An infinite GaS-type layer of BSe, with a cell of 5.9 bohr and model ions

The sheet has two axes of 5.9 bohr at 120°, and each cell holds B at ±(0, 0, 1.95) and Se at (1/3, 2/3, 3.8), (1/3, 2/3, −3.8), given as two fractions of those axes and a height z in bohr. The atoms are clamped model ions, with Z = 3, r_c = 0.9 for B, and Z = 6, r_c = 0.85 for Se. They repel as point charges, and attract an electron by −Z[erf(2r/r_c + 2) + erf(2r/r_c − 2)]/2r. Electrons, N = 18 per cell, move in all of three-dimensional space with kinetic energy p²/2 and repulsion 1/r (atomic units). Bound the ground-state energy per cell, e, in the limit of large periodic supercells.

Bounds are rounded outwards (lower ones down, upper ones up). Gaps and percentages come from the printed numbers.

From below. Replace the repulsion by erf(r/s)/r with s = 1.5, which is smaller and has a positive Fourier transform. Its energy then lies above its tangent at any reference charge (Onsager). Neutralize each ion by Gaussian clouds ∝ exp(−r²/w²), with the charges B 3 (w = 2); Se 6 (w = 1.7). The electrons become independent, and a cloud of charge q adds q erf(r/√(w² + s²))/r to its ion's potential, which makes it short-ranged:

r | 0.4 | 0.9 | 2 | 3 | 4
B | 0.91 | −0.37 | −0.39 | −0.090 | −0.018
Se | 1.9 | −0.94 | −0.64 | −0.12 | −0.019

The constants per cell are −N/(s√π) = −6.770 for the electrons' self-energy, −17.507 for the clouds', and 2.401 from the leftover repulsions Σqq′ erfc(d/√(w² + w′² + s²))/d between sites at distance d. They come from these pairs, at unrounded d:

pair | d | number per cell | energy
B–Se | 3.876 | 6 | 1.944
B–B | 3.900 | 1 | 0.196
B–B | 5.900 | 6 | 0.084
Se–Se | 5.900 | 6 | 0.118
B–Se | 6.683 | 6 | 0.029
others | – | – | 0.030

Neumann walls can only lower the levels, so cut space at a centred slab of thickness 18. Outside it the potential exceeds −0.0015, so nothing there lies below the Fermi level, −0.0744. Each screened ion's potential is negative from the walls on, so adding its mirror images lowers the potential inside and makes it periodic. Those bands are certified with 1635 cosine and plane waves, where a Schur complement for the others costs 0.0079, and on 121 k-points, where concavity in k costs 0.037. With both allowances they sum to at least −6.144, and the occupied ones, with all but the farthest waves' part of that complement, are:

band | parity | near k = 0 | sampled range | electrons | energy
1 | even in z | −0.739 | −0.739 to −0.628 | 2 | −1.347
2 | odd in z | −0.728 | −0.728 to −0.622 | 2 | −1.329
3 | even in z | −0.369 | −0.448 to −0.351 | 2 | −0.797
4 | odd in z | −0.265 | −0.421 to −0.255 | 2 | −0.706
5 | even in z | −0.116 | −0.325 to −0.116 | 2 | −0.525
6 | odd in z | −0.110 | −0.310 to −0.110 | 2 | −0.454
7 | even in z | −0.116 | −0.249 to −0.116 | 2 | −0.401
8 | odd in z | −0.110 | −0.206 to −0.110 | 2 | −0.340
9 | even in z | −0.096 | −0.142 to −0.074 | 2 | −0.207
The energies total −6.106. Concavity, the farthest waves and rounding take off another 0.038.

From above. Take Bloch orbitals that vanish on the walls (1562 waves, periodic parts frozen around each of 36 k-points). Confining the electric field to the slab can only raise its energy (Thomson), which bounds the electrostatics by an Ewald sum over mirror images, whose cores only repel. The freezing damps exchange at separation r by no more than a factor 1 − (r/16)², and what lies beyond is negative and dropped.

trial state | kinetic | ions and Hartree ≤ | exchange ≤ | e ≤ | time
unpolarized | 9.084 | −26.240 | −5.457 | −22.61 | 42 s

The lower bound depends on the clouds as follows, each with its own s. The sums list the three constants in the order above, and gaps are relative to the trial state's exchange energy.

clouds | s | constants + bands | e ≥ | gap to −22.61, over 5.457 | time
points (w = 0) | 2.2 | −4.616 − 23.080 + 0.389 − 4.188 | −31.50 | 163% | 4 s
B 3 (w = 2); Se 6 (w = 1.7) | 1.5 | −6.770 − 17.507 + 2.401 − 6.144 | −28.02 | 99% | 4 s
B 1.6 (w = 1.8) + 1.4 (w = 2.3); Se 3.4 (w = 1.8) + 2.6 (w = 1.7) | 1.5 | −6.770 − 17.133 + 2.658 − 6.778 | −28.03 | 99% | 4 s

At fixed clouds, s trades two losses, measured here in the best trial state: the dropped repulsion erfc(r/s)/r, mirror images included, and the energy of the density's fluctuations about its mean.

s | dropped repulsion | fluctuations | constants + bands | e ≥
0.68 | 0.481 | 9.89 | −14.934 − 19.750 + 1.422 − 1.388 | −34.65
1 | 1.07 | 5.49 | −10.155 − 18.986 + 1.697 − 2.396 | −29.84
1.5 | 2.49 | 2.72 | −6.770 − 17.507 + 2.401 − 6.144 | −28.02
1.9 | 4.07 | 1.74 | −5.345 − 16.237 + 3.258 − 10.450 | −28.78
2.2 | 5.50 | 1.31 | −4.616 − 15.299 + 4.100 − 14.112 | −29.93

The walls can also be moved in. The spreads are the electrons' uncertified rms z.

slab | potential outside ≥ | e ≥ (Neumann) | spread | e ≤ (Dirichlet) | spread
14 | −0.091 | −28.15 | 3.62 | −22.43 | 3.50
16 | −0.014 | −28.04 | 3.58 | −22.58 | 3.55
18 | −0.0015 | −28.02 | 3.57 | −22.61 | 3.57

So −28.02 ≤ e ≤ −22.61, a gap of 0.301 per electron. Per cell it is 99% of the trial exchange energy and 24% of the upper bound's size. Narrowing the slab to 14 costs 0.13 below and 0.18 above. At s = 1.5 the two losses make up 46.0% and 50.3% of the gap, and the band sum's allowances 0.8%, which leaves 2.9% for the rest.